10 + 5 unequal charges on the sphere S⁴ with the logarithmic repulsion −ln r

15 classical particles lie on the unit sphere in ℝ⁵: 10 of kind A with charge q = 1 and 5 of kind B with charge q = 3. A pair at chord distance r has the energy qq′ times −ln r. Enclose the lowest total energy E₀.

Bounds are rounded outwards (lower ones down, upper ones up). Unless stated otherwise, gaps come from the printed bounds.

With t = x·y = 1 − r²/2, two unit charges have f(t) = −½ ln(2 − 2t). The zonal polynomials of S⁴ are P₁ = t, P₂ = (5t² − 1)/4, P₃ = (7t³ − 3t)/4, P₄ = (21t⁴ − 14t² + 1)/8, … By the addition theorem, Σ_ij z_i z_j P_k(t_ij) ≥ 0 for any weights z.

First take z = q. Then any h = Σ c_k P_k ≤ f with c₁, c₂, … ≥ 0 gives E₀ ≥ [625c₀ − 55h(1)]/2, as Σq = 25 and Σq² = 55. That is the Delsarte–Yudin problem for M = 125/11 ≈ 11.364 equal particles. If their low multipoles vanished, a particle's partners would have Σ t^j = M⟨t^j⟩ − 1, with the uniform average ⟨t^j⟩, that is −1, 1.2727, −1, −0.026, … The best h of degree m touches f at the nodes t of their Gauss or Radau rule, with weights w, and proves 27.5 Σ w f. The table uses the unrounded t and w.
m | t (w) | f(t) | lower bound
1 | −0.096 (10.36) | −0.3926 | −111.90
2 | −1 (1.27), 0.029 (9.1) | −0.6931, −0.3318 | −107.14
3 | −0.809 (1.9), 0.063 (8.47) | −0.6429, −0.3141 | −106.66

A single h touches f at the same t for all pairs, whatever their charges. Instead give pairs of the kinds a and b their own h_ab = c_ab + Σ G_k[a, b] P_k ≤ f. If the matrices G_k are positive semidefinite, each multipole term T_k = ½ Σ_ij q_i q_j G_k[a_i, a_j] P_k(t_ij) is nonnegative, and E is a constant plus Σ_pairs qq′(f − h_ab) + Σ T_k. A certificate of degree 3, checked in interval arithmetic, is
h_AA = −0.29162 + 0.5795 P₁ + 0.2526 P₂ + 0.1 P₃
h_AB = −0.30095 + 0.5359 P₁ + 0.1837 P₂ + 0.0405 P₃
h_BB = −0.31415 + 0.4962 P₁ + 0.1336 P₂ + 0.0165 P₃
The G_k pass an exact positivity test, with determinants 0.00036, 1.7×10⁻⁶, 9.8×10⁻⁶. The constant is qq′c_ab for each pair, less ½q² Σ_k G_k[a, a] for each particle:
E₀ ≥ 45 × (−0.29162) + 150 × (−0.30095) + 90 × (−0.31415) − 5 × 0.9321 − 22.5 × 0.6463 = −105.74115.

Semidefinite programs give the best certificates. The middle columns are the dual optimum's nearest shell with at least 0.05 partners, as t (partners), and are uncertified.
degree | A around A | A around B | B around B | lower bound | seconds
1 | 0.01 (9) | −0.08 (10) | −0.178 (4) | −111.64 | 0.07
2 | 0.213 (8.19) | 0.054 (8.18) | −0.127 (4) | −106.72 | 0.1
3 | 0.421 (4.26) | 0.082 (9.15) | −0.137 (3.48) | −105.732 | 0.1
4 | 0.401 (4.29) | 0.101 (8.79) | −0.133 (3.46) | −105.668 | 0.1
7 | 0.401 (4.29) | 0.101 (8.79) | −0.133 (3.46) | −105.668 | 0.2
14 | 0.401 (4.29) | 0.101 (8.79) | −0.133 (3.46) | −105.668 | 0.5

The best of 800 numerical descents has its nearest pairs in these ranges (up to four in a row).
pairs | t (partners) | energy of all such pairs
A around A | 0.52 to 0.51 (1.2), 0.44 to 0.41 (2.2), 0.34 to 0.31 (0.4), 0.22 to 0.16 (1) | −12.879
A around B | 0.16 to −0.05 (8), −0.61 to −0.63 (0.4), −0.71 to −0.8 (1.6) | −54.991
B around B | −0.07 to −0.14 (3.6), −0.95 (0.4) | −37.633
So −105.668 ≤ E₀ ≤ −105.503. Relative to the correlation energy (the 26.71 saved over random positions), the gap is 4.3% with a single h of degree 3, and with matrices 23% at degree 1, 4.6% at 2, 0.86% at 3, 0.62% at 4, 0.62% at 7 and 0.62% at 14.

From unrounded values, the last gap comes from f − h on AA pairs (29%), T₄ (27%), f − h on AB pairs (17%), f − h on BB pairs (11%) and other terms, each no larger (16% in all). In the degree-14 certificate, the top eigenvectors of G₁, G₂, …, times the charges, weight a B 2.76, 2.1, 1.04, −0.47 times as much as an A, against the charge ratio 3.